A one-dimensional mixture of four Bose gases and one Fermi gas with contact repulsion

Spinless particles fill an infinite line, with ħ = 1, total density 1 and pair potentials λc δ(x − x′). We bound the ground-state energy per particle, E, at λ = 0.02, 0.2, 1 and 10.

Species | Density | Mass | c with A | c with B | c with C | c with D | c with E
A (boson) | 0.1 | 1 | 5 | 3 | 4 | 1 | 1
B (boson) | 0.1 | 1 | 3 | 3 | 1 | 0 | 3
C (boson) | 0.4 | 1 | 4 | 1 | 4 | 1 | 0
D (boson) | 0.3 | 1 | 1 | 0 | 1 | 2 | 2
E (fermion) | 0.1 | 1 | 1 | 3 | 0 | 2 | –

Bounds on E and e(γ) are rounded outwards (lower ones down, upper ones up). Gaps come from the printed numbers.

A Lieb–Liniger gas of density n, inverse mass μ and coupling g has the energy density μn³e(γ)/2, with γ = g/(μn). Here e rises from γ at weak coupling to π²/3, and is enclosed from its integral equation, at the unrounded γ. The lowest state of any symmetry is bosonic, so this is a lower bound for any set of species that share μ and g. Split H into such pieces, where the μ's of those that hold a species add to at most its 1/mass, and the g's of those that hold a pair to at most its λc. The pieces' energies add to a lower bound. Like fermions never meet, so their coupling counts as ∞.

λ | Piece | n | μ | g | γ | e(γ) ≥ | Energy
0.02 | ABC | 0.6 | 0.24 | 0.02 | 0.139 | 0.1181 | 0.003061
0.02 | ABE | 0.3 | 0.053 | 0.02 | 1.26 | 0.7593 | 0.000543
0.02 | ACD | 0.8 | 0.33 | 0.02 | 0.0758 | 0.06728 | 0.005684
0.02 | AC | 0.5 | 0.377 | 0.04 | 0.212 | 0.1736 | 0.004090
0.02 | BE | 0.2 | 0.043 | 0.02 | 2.33 | 1.158 | 0.000199
0.02 | DE | 0.4 | 0.11 | 0.02 | 0.455 | 0.3377 | 0.001189
0.02 | E | 0.1 | 0.794 | ∞ | ∞ | 3.289 | 0.001306
So E ≥ 0.01607. Unused coupling: AB 0.02, BE 0.02, DE 0.02.
0.2 | ABC | 0.6 | 0.25 | 0.2 | 1.33 | 0.7923 | 0.02139
0.2 | ACD | 0.8 | 0.37 | 0.2 | 0.676 | 0.4691 | 0.04443
0.2 | AC | 0.5 | 0.38 | 0.4 | 2.11 | 1.086 | 0.02579
0.2 | BE | 0.2 | 0.4 | 0.39 | 4.88 | 1.747 | 0.00280
0.2 | DE | 0.4 | 0.6 | 0.2 | 0.833 | 0.5547 | 0.01065
0.2 | B | 0.1 | 0.35 | 0.01 | 0.286 | 0.2261 | 0.00004
So E ≥ 0.1051. Unused coupling: AA 0.2, AB 0.4, AE 0.2, BE 0.21, DE 0.2.
1 | ABC | 0.6 | 0.27 | 1 | 6.17 | 1.941 | 0.0566
1 | ACD | 0.8 | 0.44 | 1 | 2.84 | 1.309 | 0.1474
1 | AC | 0.5 | 0.288 | 2 | 13.9 | 2.526 | 0.0455
1 | BE | 0.2 | 0.44 | 1.77 | 20.1 | 2.726 | 0.0048
1 | DE | 0.4 | 0.56 | 1 | 4.46 | 1.675 | 0.0300
1 | A | 0.1 | 0.002 | 1 | 5000 | 3.287 | 3×10⁻⁶
1 | B | 0.1 | 0.29 | 0.23 | 7.93 | 2.139 | 0.0003
So E ≥ 0.284. Unused coupling: AB 2, AE 1, BE 1.23, DE 1.
10 | ACD | 0.8 | 1 | 10 | 12.5 | 2.461 | 0.6300
10 | BE | 0.2 | 1 | 30 | 150 | 3.203 | 0.0128
So E ≥ 0.642. Unused coupling: AA 40, AB 30, AC 30, AE 10, BC 10, CC 30, DD 10, DE 20.

From above, a group of species shares one Lieb–Liniger wavefunction, with μ averaged over its particles and g over its pairs. Groups that overlap are independent, and add the mean field λc n n′ for each two of their species. Separate domains divide the line; n is then the density inside one, and its energy is weighted by its share.

λ | Group | Domain (share) | n | μ | g | γ | e(γ) ≤ | Energy
0.02 | AC | 1 (1) | 0.5 | 1 | 0.0808 | 0.162 | 0.13572 | 0.008483
0.02 | B | 1 (1) | 0.1 | 1 | 0.06 | 0.600 | 0.42582 | 0.000213
0.02 | D | 1 (1) | 0.3 | 1 | 0.04 | 0.133 | 0.11383 | 0.001537
0.02 | E | 1 (1) | 0.1 | 1 | ∞ | ∞ | 3.2899 | 0.001645
Mean field adds 0.006400, so E ≤ 0.01828.
0.2 | AC | 1 (1) | 0.5 | 1 | 0.808 | 1.62 | 0.90874 | 0.05680
0.2 | B | 1 (1) | 0.1 | 1 | 0.6 | 6.00 | 1.9186 | 0.00096
0.2 | D | 1 (1) | 0.3 | 1 | 0.4 | 1.33 | 0.79245 | 0.01070
0.2 | E | 1 (1) | 0.1 | 1 | ∞ | ∞ | 3.2899 | 0.00164
Mean field adds 0.06400, so E ≤ 0.1341.
1 | AB | 1 (0.45) | 4/9 | 1 | 3.5 | 7.88 | 2.135 | 0.0422
1 | D | 1 (0.45) | 2/3 | 1 | 2 | 3.00 | 1.353 | 0.0902
1 | C | 2 (0.55) | 8/11 | 1 | 4 | 5.50 | 1.848 | 0.1955
1 | E | 2 (0.55) | 2/11 | 1 | ∞ | ∞ | 3.290 | 0.0054
Mean field adds 0.0667, so E ≤ 0.400.
10 | A | 1 (0.13) | 10/13 | 1 | 50 | 65.0 | 3.097 | 0.0916
10 | B | 2 (0.37) | 10/37 | 1 | 30 | 111 | 3.175 | 0.0116
10 | D | 2 (0.37) | 30/37 | 1 | 20 | 24.7 | 2.819 | 0.2780
10 | C | 3 (0.5) | 0.8 | 1 | 40 | 50.0 | 3.043 | 0.3895
10 | E | 3 (0.5) | 0.2 | 1 | ∞ | ∞ | 3.290 | 0.0066
So E ≤ 0.778.

Method | λ = 0.02 | λ = 0.2 | λ = 1 | λ = 10
E ≥, pieces of one species (0.04 s per λ) | 0.00898 | 0.0480 | 0.105 | 0.147
E ≥, pieces of up to two species (0.1 s) | 0.01410 | 0.0887 | 0.228 | 0.455
E ≥, pieces of up to three species (0.2 s) | 0.01607 | 0.1051 | 0.284 | 0.642
E ≥, pieces of up to four species (0.2 s) | 0.01607 | 0.1051 | 0.284 | 0.642
E ≥, pieces of up to five species (0.2 s) | 0.01607 | 0.1051 | 0.284 | 0.642
E ≤, all independent | 0.01859 | 0.1441 | 0.586 | 4.948
E ≤, one group | 1.64494 | 1.6450 | 1.645 | 1.645
E ≤, all apart | 0.04994 | 0.2721 | 0.745 | 1.465
E ≤, best grouping | 0.01828 | 0.1341 | 0.400 | 0.778
best gap/upper bound | 12% | 22% | 29% | 17%